Three-index conditions on a few orbitals: cyclic CH₂OS with C–O at 1.8 Å, (8e, 8o)

The model geometry is Cs, with these bond lengths in Å: C–O 1.38; C–S 1.78; S–O 1.75; each C–H 1.09. Angle: H1–C–O 116°. Dihedral: H1–C–O–S −109°. From there C–O is set to 1.8 Å, with the other exactly given coordinates fixed. H is the Coulomb Hamiltonian of 8 electrons in the 8 natural orbitals of a ¹A′ CASSCF/def2-SVP solution, with 12 inner orbitals (9 a′, 3 a″) kept full. This finite model is defined by its integrals in double precision, and its lower bounds say nothing about the continuum.

Orbitals (Cs labels; main atomic weights):
1 (a′): σ(C–H); H 1s 43%, C 2s 34%
2 (a″): σ(C–H); C 2p 56%, H 1s 43%
3 (a′): σ(S–O); O 2p 61%, S 3p 36%
4 (a′): σ(C–O); O 2p 62%, C 2p 35%
5 (a′): σ*(C–O); C 2p 52%, O 2p 35%
6 (a′): σ*(S–O); S 3p 53%, O 2p 33%
7 (a′): σ*(C–H); H 1s 54%, C 2s 26%
8 (a″): σ*(C–H); H 1s 54%, C 2p 37%

The determinant Φ with occupations |22220000⟩ lies at −511.0502 hartree. E is H's lowest singlet eigenvalue, in millihartree (mEh) from there, and −E will be called the correlation energy. On which orbitals must T1 and T2′ be imposed to mend the DQG lower bound?

Energy bounds are rounded outwards (lower ones down, upper ones up). The gaps and percentages that follow come from the printed numbers.

⟨H⟩ is linear in the one- and two-electron density matrices (the moments), so its minimum under conditions that every state obeys is a lower bound, here certified in interval arithmetic. The minimizing moments are called the optimum. With annihilators a, occupations n = a†a and their total N, ⟨B†B⟩ ≥ 0 for any linear combination B of monomials aa (D), a†a† (Q) or a†a (G). For aaa (T1) or a†aa (T2), the three-electron terms cancel in ⟨B†B + BB†⟩ ≥ 0. T2′ is ⟨B†B + CC†⟩ ≥ 0, where C is of type a†aa and B adds single annihilators to it. The moments are spin-invariant, and obey the sum rules ⟨X(N − 8)⟩ = ⟨XS_z⟩ = 0 for X = 1 or a†a.

Full CI (924 ¹A′ functions) gives a state Ψ with the leading weights |22220000⟩ 0.907, |22202000⟩ 0.038, |22020200⟩ 0.020, |22111100⟩ 0.012, |11220011⟩ 0.0066, |20220002⟩ 0.0038 and occupations 1.983, 1.979, 1.942, 1.902, 0.099, 0.058, 0.019, 0.019. Ψ proves E ≤ −133.978 and is numerically exact, so a lower bound's gap to that is its own slack. DQG gives E ≥ −144.49 in 0.2 s, a gap of 10.512 mEh, or 7.8% of the correlation energy.

Restricted to k orbitals, T1 and T2′ are matrices with one row for each operator, or k(2k² − k + 1) spin-adapted rows. The DQG optimum, with (uncertified) occupations 1.978, 1.977, 1.936, 1.893, 0.108, 0.065, 0.022, 0.022, violates them by over 10⁻⁵ on 5 of the 28 pairs, 47 of the 56 triples and 70 of the 70 quadruples of orbitals. An eigenvalue is the least value of a condition's mean square over B with coefficients of norm 1. Each line below adds the conditions on one of the most violated sets to DQG, or on all sets of a size at once, as separate matrices.
orbitals | rows | lowest eigenvalue | E ≥ | DQG gap closed
{4,6} | 14 | −0.0034 | −144.47 | 0.2%
{3,5} | 14 | −0.0031 | −144.47 | 0.2%
{3,5,6} | 48 | −0.0060 | −143.71 | 7.4%
{3,4,6} | 48 | −0.0050 | −143.77 | 6.8%
{4,6,7} | 48 | −0.0046 | −144.46 | 0.3%
{3,4,5,6} | 116 | −0.012 | −142.31 | 21%
{1,4,5,7} | 116 | −0.0072 | −143.19 | 12%
{1,3,5,6} | 116 | −0.0067 | −143.55 | 8.9%
{3,5,6,7} | 116 | −0.0066 | −143.63 | 8.2%
all pairs | 392 | – | −144.44 | 0.5%
all triples | 2688 | – | −142.84 | 16%
all quadruples | 8120 | – | −139.96 | 43%

Now grow the best of those quadruples, 3 [σ(S–O)], 4 [σ(C–O)], 5 [σ*(C–O)] and 6 [σ*(S–O)], by adding each time the orbital that exposes the lowest eigenvalue. The DQG optimum violates T1 on the set. Take B₁ = a₆↓a₄↑a₃↑ and B₂ = a₅↑a₄↓a₄↑ (braces are anticommutators).
rounded mean of | Ψ | DQG
{B₁†, B₁} = n₃↑n₄↑n₆↓ + (1−n₃↑)(1−n₄↑)(1−n₆↓) = 1 − n₃↑ − n₄↑ − n₆↓ + n₃↑n₄↑ + n₃↑n₆↓ + n₄↑n₆↓ | 0.004 | 0.001
{B₂†, B₂} = n₄↑n₄↓n₅↑ + (1−n₄↑)(1−n₄↓)(1−n₅↑) | 0.001 | 0.000
{B₁†, B₂} = −[n₄↑ + (1−n₄↑)]a†₃↑a†₆↓a₅↑a₄↓ = −a†₃↑a†₆↓a₅↑a₄↓ | 0.001 | 0.005
In the last column B₂ has a mean square of about zero, which by Cauchy–Schwarz leaves no room for such a cross term. For B = B₁ − B₂, ⟨B†B + BB†⟩ = 0.001 + 0.000 − 2×0.005 = −0.009, against 0.003 in Ψ.
The DQG optimum violates T2′ on the set. For B = a†₅↓a₆↑a₃↑, {B†, B} = n₃↑(1−n₅↓)n₆↑ + (1−n₃↑)n₅↓(1−n₆↑) = n₅↓ − n₃↑n₅↓ + n₃↑n₆↑ − n₅↓n₆↑ has the rounded mean 0.000 in Ψ, but −0.003 in that optimum. With 116 rows on {3,4,5,6} (0.3 s), E ≥ −142.31: 21% of the DQG gap is closed.

Adding orbital 1, 2, 7 or 8 would expose an eigenvalue of −0.0064, −0.0077, −0.0081 or −0.0035, so 7 [σ*(C–H)] is next. The previous optimum violates T1 on the enlarged set. Take B₁ = a₇↑a₆↓a₆↑ and B₂ = a₇↑a₃↓a₃↑.
rounded mean of | Ψ | optimum
{B₁†, B₁} = n₆↑n₆↓n₇↑ + (1−n₆↑)(1−n₆↓)(1−n₇↑) = 1 − n₆↑ − n₆↓ − n₇↑ + n₆↑n₆↓ + n₆↑n₇↑ + n₆↓n₇↑ | 0.9558 | 0.9626
{B₂†, B₂} = n₃↑n₃↓n₇↑ + (1−n₃↑)(1−n₃↓)(1−n₇↑) | 0.0310 | 0.0209
{B₁†, B₂} = [n₇↑ + (1−n₇↑)]a†₆↑a†₆↓a₃↓a₃↑ = a†₆↑a†₆↓a₃↓a₃↑ | −0.1449 | −0.1472
In the last column the cross term's size exceeds the Cauchy–Schwarz limit √(0.9626×0.0209) = 0.1418. For B = B₁ + 6B₂, ⟨B†B + BB†⟩ = 0.9626 + 36×0.0209 − 12×0.1472 = −0.0514, against 0.3330 in Ψ.
The previous optimum violates T2′ on the enlarged set. Take B₁ = a†₇↓a₃↓a₃↑ and B₂ = a†₇↓a₆↓a₆↑.
rounded mean of | Ψ | optimum
{B₁†, B₁} = n₃↑n₃↓(1−n₇↓) + (1−n₃↑)(1−n₃↓)n₇↓ = n₇↓ + n₃↑n₃↓ − n₃↑n₇↓ − n₃↓n₇↓ | 0.9558 | 0.9634
{B₂†, B₂} = n₆↑n₆↓(1−n₇↓) + (1−n₆↑)(1−n₆↓)n₇↓ | 0.0310 | 0.0215
{B₁†, B₂} = [(1−n₇↓) + n₇↓]a†₃↑a†₃↓a₆↓a₆↑ = a†₃↑a†₃↓a₆↓a₆↑ | −0.1449 | −0.1472
In the last column the cross term's size exceeds the Cauchy–Schwarz limit √(0.9634×0.0215) = 0.1439. For B = B₁ + 6B₂, ⟨B†B + BB†⟩ = 0.9634 + 36×0.0215 − 12×0.1472 = −0.0290, against 0.3330 in Ψ. With 230 rows on {3,4,5,6,7} (0.5 s), E ≥ −141.62: 27% of the DQG gap is closed.

Adding orbital 1, 2 or 8 would expose an eigenvalue of −0.0073, −0.0023 or −0.0045, so 1 [σ(C–H)] is next. The previous optimum violates T1 on the enlarged set. Take B₁ = a₇↓a₇↑a₄↑ and B₂ = a₇↑a₅↓a₁↑.
rounded mean of | Ψ | optimum
{B₁†, B₁} = n₄↑n₇↑n₇↓ + (1−n₄↑)(1−n₇↑)(1−n₇↓) = 1 − n₄↑ − n₇↑ − n₇↓ + n₄↑n₇↑ + n₄↑n₇↓ + n₇↑n₇↓ | 0.0519 | 0.0523
{B₂†, B₂} = n₁↑n₅↓n₇↑ + (1−n₁↑)(1−n₅↓)(1−n₇↑) | 0.0025 | −0.0003
{B₁†, B₂} = −[n₇↑ + (1−n₇↑)]a†₄↑a†₇↓a₅↓a₁↑ = −a†₄↑a†₇↓a₅↓a₁↑ | 0.0037 | 0.0078
The last column's −0.0003 for B₂ is already impossible, and the cross term makes it worse. For B = B₁ − 4B₂, ⟨B†B + BB†⟩ = 0.0523 − 16×0.0003 − 8×0.0078 = −0.0149, against 0.0623 in Ψ.
The previous optimum violates T2′ on the enlarged set. Take B₁ = a†₄↓a₇↑a₁↑ and B₂ = a†₃↓a₇↑a₁↑.
rounded mean of | Ψ | optimum
{B₁†, B₁} = n₁↑(1−n₄↓)n₇↑ + (1−n₁↑)n₄↓(1−n₇↑) = n₄↓ − n₁↑n₄↓ + n₁↑n₇↑ − n₄↓n₇↑ | 0.0024 | −0.0001
{B₂†, B₂} = n₁↑(1−n₃↓)n₇↑ + (1−n₁↑)n₃↓(1−n₇↑) | 0.0025 | −0.0004
{B₁†, B₂} = −[n₁↑n₇↑ − (1−n₁↑)(1−n₇↑)]a†₃↓a₄↓ = (1 − n₁↑ − n₇↑)a†₃↓a₄↓ | 0.0000 | 0.0013
The last column's −0.0004 for B₂ is already impossible, and the cross term makes it worse. For B = B₁ − B₂, ⟨B†B + BB†⟩ = −0.0001 − 0.0004 − 2×0.0013 = −0.0031, against 0.0049 in Ψ. With 402 rows on {1,3,4,5,6,7} (1.3 s), E ≥ −138.95: 53% of the DQG gap is closed.

Adding orbital 2 or 8 would expose an eigenvalue of −0.010 or −0.0064, so 2 [σ(C–H)] is next. With 644 rows on {1,2,3,4,5,6,7} (1.8 s), E ≥ −137.97: 62% of the DQG gap is closed.

Orbital 8 [σ*(C–H)] comes last. With 968 rows on {1,2,3,4,5,6,7,8} (3.8 s), E ≥ −134.772: 92% of the DQG gap is closed, and 0.794 mEh (0.59% of the correlation energy) is left.

Leaving one orbital out loses part of the full gain, from DQG to T1 and T2′ on all orbitals:
orbital | occupation in Ψ | E ≥ | share of the full gain lost
1 [σ(C–H)] | 1.983 | −139.81 | 52%
2 [σ(C–H)] | 1.979 | −138.08 | 34%
3 [σ(S–O)] | 1.942 | −138.49 | 38%
4 [σ(C–O)] | 1.902 | −140.55 | 59%
5 [σ*(C–O)] | 0.099 | −141.17 | 66%
6 [σ*(S–O)] | 0.058 | −138.53 | 39%
7 [σ*(C–H)] | 0.019 | −138.92 | 43%
8 [σ*(C–H)] | 0.019 | −137.97 | 33%

So 6 of the 8 orbitals, with 42% of the rows, bring 57% of what all 8 gain.